Lowest energy at 4 flux quanta per cell in a rectangular lattice with plane group p2gg

A spinless charge in the infinite plane has H = (−i∇ − A)² + V, with

V = −0.5 C₁ − 0.6 C₂
C₁ = sin 2x sin y
C₂ = sin x sin 2y

The coordinates are the phases bᵢ·r of the cell's reciprocal basis, so ∇² = ∂x² + 1.5∂y², with energies in units of ħ²b₁²/2m. Reciprocal vectors G = (h, j) have integer entries, and |G|² = h² + 1.5j². Lengths are in units of 1/b₁. The field B = curl A is uniform, and B times the cell's area is 2π × 4. Bound the bottom E₀ of the spectrum.

Bounds are rounded outwards (lower ones down, upper ones up) unless marked ≈, and the factors exp(−X/2) and √(1 − exp(−X)) below are rounded up. Percentages come from the printed numbers.

The cell's area is 4π²/√1.5, so B ≈ 0.7796968, and without V the Landau levels are (2n + 1)B. Term by term V ≥ −(0.5×1 + 0.6×1) = −1.1, and subdividing the cell proves V ≥ v = −0.849. Hence E₀ ≥ B + v ≥ −0.070. By the diamagnetic inequality, E₀ is also at least its value with no field, which plane waves put above −0.025. To mix the two, let K = (−i∇ − A)² ≥ B and write H = 0.8K + (0.2K + V). The bracket is at least the bottom of −0.2∇² + V, which plane waves put above −0.124. So E₀ ≥ 0.8B − 0.124 ≥ 0.499, better than either.

Let P project on the lowest Landau level. It turns a wave exp(iG·r) into exp(−X/2) times a unitary, with X = |G|²/2B. These are the waves of V and V²:

wave | G² | sum of coefficients' sizes ≤ | X | exp(−X/2) ≤
C₁ | 5.5 | 1 | 3.53 | 0.172
C₂ | 7 | 1 | 4.49 | 0.106
C₃ = cos x cos y | 2.5 | 1 | 1.603 | 0.449
C₄ = cos 2x | 4 | 1 | 2.565 | 0.278
C₅ = cos 2y | 6 | 1 | 3.848 | 0.147
C₆ = cos 3x cos y | 10.5 | 1 | 6.73 | 0.035
C₇ = cos x cos 3y | 14.5 | 1 | 9.30 | 0.010
C₈ = cos 4x | 16 | 1 | 10.3 | 0.006
C₉ = cos 4x cos 2y | 22 | 1 | 14.1 | 0.001
C₁₀ = cos 3x cos 3y | 22.5 | 1 | 14.4 | 0.001
C₁₁ = cos 4y | 24 | 1 | 15.4 | 0.001
C₁₂ = cos 2x cos 4y | 28 | 1 | 18.0 | 0.001

So ‖PVP‖ ≤ 0.5×0.172 + 0.6×0.106 = 0.1496. Each wave leaks out of the level with amplitude √(1 − exp(−X)), so the squared coupling to higher levels is at most (0.5×0.986 + 0.6×0.995)² ≤ 1.189. It's also at most ‖PV²P‖, and
V² = 0.1525 + 0.15 C₃ − 0.09 C₄ − 0.0625 C₅ − 0.15 C₆ − 0.15 C₇ − 0.0625 C₈ + 0.0625 C₉ + 0.15 C₁₀ − 0.09 C₁₁ + 0.09 C₁₂
makes that at most 0.1525 + 0.15×0.449 + 0.09×0.278 + 0.0625×0.147 + 0.15×0.035 + 0.15×0.01 + 0.0625×0.006 + 0.0625×0.001 + 0.15×0.001 + 0.09×0.001 + 0.09×0.001 ≤ 0.262. The two blocks of H are at least B − 0.1496 ≥ 0.6300 and 3B + v ≥ 1.4900. The 2×2 matrix with that diagonal and squared coupling 0.262 gives E₀ ≥ 0.391, which is no improvement. From above, the level's Gaussian state damps each wave by exp(−X). Centred at (1/3, 1/3)π, where C₁ ≈ 0.75 and C₂ ≈ 0.75, it gives E₀ ≤ 0.764.

The unitaries for (1, 0) and (0, 1) commute up to exp(±2πi × 1/4), so they reduce to 4×4 clock and shift matrices, times phases exp(iθ₁) and exp(iθ₂). Now let P keep N levels. At each θ, Ritz's method gives an upper bound. Any E < (2N + 1)B + v is a lower one if no eigenvalue falls below it on subtracting [PV²P − (PVP)²]/[(2N + 1)B + v − E] (Schur). The best state's energy is stationary in θ, so a grid of half-spacing δ misses it by at most ½Σ|V(G)|(|h| + |j|)²δ² ≈ 4.95δ², an allowance that the lower bounds include.

N | (2N + 1)B + v | E₀ ≥ | E₀ ≤ | width/(B − E₀) | allowance for θ | time
1 | 1.49 | 0.543 | 0.673 | 104% | 0.0010 | 1.9 s
2 | 3.05 | 0.626 | 0.671 | 36% | 0.0010 | 0.8 s
4 | 6.17 | 0.649 | 0.666 | 14% | 0.00012 | 1.2 s
8 | 12.41 | 0.6549 | 0.6565 | 1.3% | 1.3×10⁻⁵ | 2.3 s
20 | 31.12 | 0.655084 | 0.655099 | 0.012% | 1.3×10⁻⁵ | 9.6 s

So 0.655084 ≤ E₀ ≤ 0.655099, and the lattice lowers the energy by between 0.124597 and 0.124613. The lowest level's upper bound alone finds 86% of the proved 0.124597. At other fields:

flux quanta | B | E₀ | B − E₀
0 | 0 | [−0.025, −0.024] | [0.024, 0.025]
2 | 0.3898 | [0.342, 0.348] | [0.041, 0.048]
4 | 0.7796968 | [0.655084, 0.655099] | [0.124597, 0.124613]
8 | 1.5594 | [1.352, 1.353] | [0.206, 0.208]